Local energies for two electrons on a trigonal bipyramid

The bonds ⟨ij⟩ are 1–2, 1–3, 1–4, 1–5, 2–3, 2–4, 2–5, 3–4, 3–5. An up and a down electron hop with amplitude −t, and have energy U on the same site and V on bonded sites. Enclose the lowest eigenvalue E₀ for
  (a) t = 2 on 1–2, 1–3, 2–3 and 1 elsewhere; U = 4; V = 3
  (b) t = 1 on 1–2, 1–3, 2–3 and 2 elsewhere; U = −8; V = 2
  (c) t = 1 on 1–2, 1–3, 2–3 and 2 elsewhere; U = 2; V = 1

Bounds are rounded outwards (lower ones down, upper ones up). Percentages come from the rounded numbers as printed.

(a) Let ψ depend on the particles' sites, in the order named. No off-diagonal element is positive, so by Perron–Frobenius some ground state is nonnegative and has every symmetry. Up to the site permutations (1 2 3), (1 2) and (4 5), and exchanging the electrons, the amplitudes (with their weights) are ψ₁ on [1,1] (3), ψ₂ on [1,2] (6), ψ₃ on [1,4] (12), ψ₄ on [4,4] (2), ψ₅ on [4,5] (2). The weight w counts the configurations that share an amplitude. H is symmetric for the squared norm Σ wψ², and ⟨H⟩ = Σ wψ(Hψ)/Σ wψ². On the amplitudes, H acts as
  (Hψ)₁ = 4ψ₁ − 8ψ₂ − 4ψ₃
  (Hψ)₂ = −4ψ₁ − ψ₂ − 4ψ₃
  (Hψ)₃ = −ψ₁ − 2ψ₂ − ψ₃ − ψ₄ − ψ₅
  (Hψ)₄ = −6ψ₃ + 4ψ₄
  (Hψ)₅ = −6ψ₃
The row sums are −8, −9, −6, −2, −6, so E₀ ≥ −9 (Gershgorin).

For any positive ψ, the lowest level is a weighted average of the entry-by-entry ratios Hψ/ψ, as the overlap of ψ with that nonnegative ground state shows. So the least ratio is a lower bound (Barta), while ⟨H⟩ is an upper bound. ψ = (3, 3, 2, 2, 2) gives Hψ = (−20, −23, −15, −4, −12), with ratios of about −6.67, −7.67, −7.5, −2, −6. The least gives E₀ ≥ −23/3 ≥ −7.6667, and ⟨H⟩ = (−180 − 414 − 360 − 16 − 48)/(27 + 54 + 48 + 8 + 8) = −1018/145 ≤ −7.0206.

ψ = (15, 16, 10, 6, 9) gives Hψ = (−108, −116, −72, −36, −60), with ratios of about −7.2, −7.25, −7.2, −6, −6.67. The least gives E₀ ≥ −29/4 = −7.25, and ⟨H⟩ = (−4860 − 11136 − 8640 − 432 − 1080)/(675 + 1536 + 1200 + 72 + 162) = −8716/1215 ≤ −7.1736.

ψ = (84, 90, 55, 30, 46) gives Hψ = (−604, −646, −395, −210, −330), with ratios of about −7.19, −7.18, −7.18, −7, −7.17. The least gives E₀ ≥ −151/21 ≥ −7.1905, and ⟨H⟩ = (−152208 − 348840 − 260700 − 12600 − 30360)/(21168 + 48600 + 36300 + 1800 + 4232) ≤ −7.1784.

Hence −7.1905 ≤ E₀ ≤ −7.1784, a gap of 0.17% of the trial energy's depth below the best unsymmetrized configuration (at 0). Numerically (uncertified) E₀ ≈ −7.1785, so the lower bound has over 99% of the slack.

(b) Now
  (Hψ)₁ = −8ψ₁ − 4ψ₂ − 8ψ₃
  (Hψ)₂ = −2ψ₁ − 8ψ₃
  (Hψ)₃ = −2ψ₁ − 4ψ₂ − 2ψ₄ − 2ψ₅
  (Hψ)₄ = −12ψ₃ − 8ψ₄
  (Hψ)₅ = −12ψ₃
The row sums are −20, −10, −10, −20, −12, so E₀ ≥ −20.

ψ = (2, 1, 1, 2, 1) gives Hψ = (−28, −12, −14, −28, −12), with ratios −14, −12, −14, −14, −12. The least gives E₀ ≥ −14, and ⟨H⟩ = (−168 − 72 − 168 − 112 − 24)/(12 + 6 + 12 + 8 + 2) = −68/5 = −13.6.

ψ = (16, 7, 8, 17, 7) gives Hψ = (−220, −96, −108, −232, −96), with ratios of about −13.75, −13.71, −13.5, −13.65, −13.71. The least gives E₀ ≥ −55/4 = −13.75, and ⟨H⟩ = (−10560 − 4032 − 10368 − 7888 − 1344)/(768 + 294 + 768 + 578 + 98) ≤ −13.6440.

ψ = (53, 23, 26, 55, 23) gives Hψ = (−724, −314, −354, −752, −312), with ratios of about −13.66, −13.65, −13.62, −13.67, −13.57. The least gives E₀ ≥ −752/55 ≥ −13.6728, and ⟨H⟩ = (−115116 − 43332 − 110448 − 82720 − 14352)/(8427 + 3174 + 8112 + 6050 + 1058) ≤ −13.6448.

Hence −13.6728 ≤ E₀ ≤ −13.6448, a gap of 0.50% of the trial energy's depth below the best unsymmetrized configuration (at −8). Numerically E₀ ≈ −13.6449, so the lower bound has over 99% of the slack.

(c) Now
  (Hψ)₁ = 2ψ₁ − 4ψ₂ − 8ψ₃
  (Hψ)₂ = −2ψ₁ − ψ₂ − 8ψ₃
  (Hψ)₃ = −2ψ₁ − 4ψ₂ − ψ₃ − 2ψ₄ − 2ψ₅
  (Hψ)₄ = −12ψ₃ + 2ψ₄
  (Hψ)₅ = −12ψ₃
The row sums are −10, −11, −11, −10, −12, so E₀ ≥ −12.

ψ = (5, 5, 5, 5, 6) gives Hψ = (−50, −55, −57, −50, −60), with ratios −10, −11, −11.4, −10, −10. The least gives E₀ ≥ −57/5 = −11.4, and ⟨H⟩ = (−750 − 1650 − 3420 − 500 − 720)/(75 + 150 + 300 + 50 + 72) = −7040/647 ≤ −10.8809.

ψ = (12, 13, 13, 12, 15) gives Hψ = (−132, −141, −143, −132, −156), with ratios of about −11, −10.85, −11, −11, −10.4. The least gives E₀ ≥ −11, and ⟨H⟩ = (−4752 − 10998 − 22308 − 3168 − 4680)/(432 + 1014 + 2028 + 288 + 450) = −7651/702 ≤ −10.8988.

ψ = (65, 70, 70, 65, 77) gives Hψ = (−710, −760, −764, −710, −840), with ratios of about −10.92, −10.86, −10.91, −10.92, −10.91. The least gives E₀ ≥ −142/13 ≥ −10.9231, and ⟨H⟩ = (−138450 − 319200 − 641760 − 92300 − 129360)/(12675 + 29400 + 58800 + 8450 + 11858) ≤ −10.9014.

Hence −10.9231 ≤ E₀ ≤ −10.9014, a gap of 0.20% of the trial energy's depth below the best unsymmetrized configuration (at 0). Numerically E₀ ≈ −10.9015, so the lower bound has over 99% of the slack.